Critical couplings of the tail 1/r⁴ with interior 1/r in four dimensions, from Birman–Schwinger traces

In the continuum in four dimensions, H = −∇² − g v(r) (ħ = 1, mass ½), with v(r) = 1/r for r < 1 and v(r) = 1/r⁴ beyond. Bound states with ℓ = 0 appear at couplings g₁ < g₂ < …. Bound the first two from the sums Tₙ = Σⱼ gⱼ⁻ⁿ, then repeat for ℓ = 1 and for ℓ = 2.

Bounds are rounded outwards (lower ones down, upper ones up). Percentages come from the printed numbers.

At zero energy and r < 1 the radial function is f, with f″ + 3f′/r = −g v f and f(0) = 1, and for r > 1 the decaying radial function is h/r², with h″ − h′/r = −g v h and h(∞) = 1. They match when the Jost function D(g) = f h + (f′h − f h′)/2, at r = 1, vanishes. In f = Σ(−g)ⁿfₙ and h = Σ(−g)ⁿhₙ, each order multiplies by v and then turns r^p into r^(p+2)/((p + 2)(p + 4)) inside, and r^(−p) into r^(2−p)/((p − 2)p) outside. With D = Σ(−g)ⁿdₙ:

f₁ = r/3 and h₁ = 1/(8r²), so at r = 1, f₁ = 1/3, f₁′ = 1/3, h₁′ = −1/4
d₁ = 1/2 + 1/4 = 3/4 = 0.75
f₂ = r²/24 and h₂ = 1/(192r⁴), so at r = 1, f₂ = 1/24, f₂′ = 1/12, h₂′ = −1/48
d₂ = 1/12 + 5/48 + 1/64 = 13/64 = 0.203125
f₃ = r³/360 and h₃ = 1/(9216r⁶), so at r = 1, f₃ = 1/360, f₃′ = 1/120, h₃′ = −1/1536
d₃ = 1/144 + 1/64 + 7/1152 + 1/2304 = 67/2304 ≈ 0.02907986
d₄ = 213/81920, d₅ = 157/983040, d₆ = 21319/2972712960

Decimals are shown rounded, and later steps use unrounded values. D is the determinant Π(1 − g/gⱼ) of a positive kernel, so T₁ = d₁, T₂ = d₁T₁ − 2d₂, and so on by Newton's identities:

T₂ = 9/16 − 13/32 = 5/32 = 0.15625
T₃ = 15/128 − 39/256 + 67/768 = 5/96 ≈ 0.05208333
T₄ = 5/128 − 65/2048 + 67/3072 − 213/20480 = 1151/61440 ≈ 0.01873372
T₅ ≈ 0.006863064, T₆ ≈ 0.002527073

Positivity means Tₙ^(−1/n) < g₁ < Tₙ₋₁/Tₙ. By Bonferroni's inequalities, the first zero of D cut off at order n is a lower bound for odd n and an upper one for even n. A validated node count gives 2.709978 < g₁ < 2.709979, and brackets give each printed bound's relative error, from the middle of that interval.

n | Tₙ^(−1/n) | Tₙ₋₁/Tₙ | zero at order n
1 | 1.33 (51%) | none | 1.33 (51%)
2 | 2.52 (7.0%) | 4.80 (77%) | none
3 | 2.677 (1.2%) | 3.00 (11%) | 2.28 (16%)
4 | 2.7029 (0.26%) | 2.781 (2.6%) | 3.16 (17%)
5 | 2.7082 (0.066%) | 2.730 (0.74%) | 2.689 (0.77%)
6 | 2.70954 (0.016%) | 2.7159 (0.22%) | 2.7121 (0.078%)

Four traces also define a 2×2 Ritz problem, (T₁ − gT₂)(T₃ − gT₄) = (T₂ − gT₃)², or g² − (34872/1265)g + 17280/253 = 0. Its roots G₁ ≈ 2.75246 and G₂ ≈ 24.814 give g₁ ≤ 2.753, 1.7 times closer than T₃/T₄, and g₂ ≤ 24.9. Taking G₂⁻⁴ ≈ 2.64×10⁻⁶ out of T₄ raises that trace's bound from 2.702987 to g₁ ≥ 2.703082, which removes 1.4% of its error. Taking G₁⁻² ≈ 0.13200 out of T₂ gives g₂ ≥ 6.42, which is 26% below the node count's g₂ ≈ 8.6737.

For ℓ = 1, the divisors are (p + 2)(p + 6) and (p − 2)(p + 2), and D = f h + (f′h − f h′)/4:
f₁ = r/5 and h₁ = 1/(12r²), so at r = 1, f₁ = 1/5, f₁′ = 1/5, h₁′ = −1/6
d₁ = 1/4 + 1/8 = 3/8 = 0.375
f₂ = r²/60 and h₂ = 1/(384r⁴), so at r = 1, f₂ = 1/60, f₂′ = 1/30, h₂′ = −1/96
d₂ = 1/40 + 7/240 + 1/192 = 19/320 = 0.059375
f₃ = r³/1260 and h₃ = 1/(23040r⁶), so at r = 1, f₃ = 1/1260, f₃′ = 1/420, h₃′ = −1/3840
d₃ = 1/720 + 1/360 + 3/2560 + 1/9216 = 251/46080 ≈ 0.005447049
d₄ = 2857/8601600
T₂ = 9/64 − 19/160 = 7/320 = 0.021875
T₃ = 21/2560 − 57/2560 + 251/15360 = 7/3072 ≈ 0.002278646
T₄ = 7/8192 − 133/102400 + 251/122880 − 2857/2150400 = 29/107520 ≈ 0.0002697173
Then g² − (84720/1169)g + 88704/167 = 0, so 7.803 ≤ g₁ ≤ 8.28 and, from T₃, 12.4 ≤ g₂ ≤ 64.2.

For ℓ = 2, the divisors are (p + 2)(p + 8) and (p − 2)(p + 4), and D = f h + (f′h − f h′)/6:
f₁ = r/7 and h₁ = 1/(16r²), so at r = 1, f₁ = 1/7, f₁′ = 1/7, h₁′ = −1/8
d₁ = 1/6 + 1/12 = 1/4 = 0.25
f₂ = r²/112 and h₂ = 1/(640r⁴), so at r = 1, f₂ = 1/112, f₂′ = 1/56, h₂′ = −1/160
d₂ = 1/84 + 3/224 + 1/384 = 25/896 ≈ 0.02790179
f₃ = r³/3024 and h₃ = 1/(46080r⁶), so at r = 1, f₃ = 1/3024, f₃′ = 1/1008, h₃′ = −1/7680
d₃ = 1/2016 + 5/5376 + 11/26880 + 1/23040 = 101/53760 ≈ 0.001878720
d₄ = 1343/15482880
T₂ = 1/16 − 25/448 = 3/448 ≈ 0.006696429
T₃ = 3/1792 − 25/3584 + 101/17920 = 3/8960 ≈ 0.0003348214
T₄ = 3/35840 − 75/401408 + 101/215040 − 1343/3870720 = 1061/54190080 ≈ 0.00001957923
Then g² − (322000/2307)g + 1572480/769 = 0, so 15.03 ≤ g₁ ≤ 16.7 and, from T₃, 20.4 ≤ g₂ ≤ 123.0.

In these two cases node counts give g₁ ≈ 7.8929 and 15.388, and g₂ ≈ 17.700 and 29.269, so g₂/g₁ goes from 3.20 to 2.24 and 1.90. Bargmann's 1/T₁ now falls short of g₁ by 66% and 74%, and T₂^(−1/2) by 14% and 21%. These intervals don't order the second ℓ = 0 level and the first ℓ = 2 level, which the node count puts at g ≈ 8.6737 and 15.388.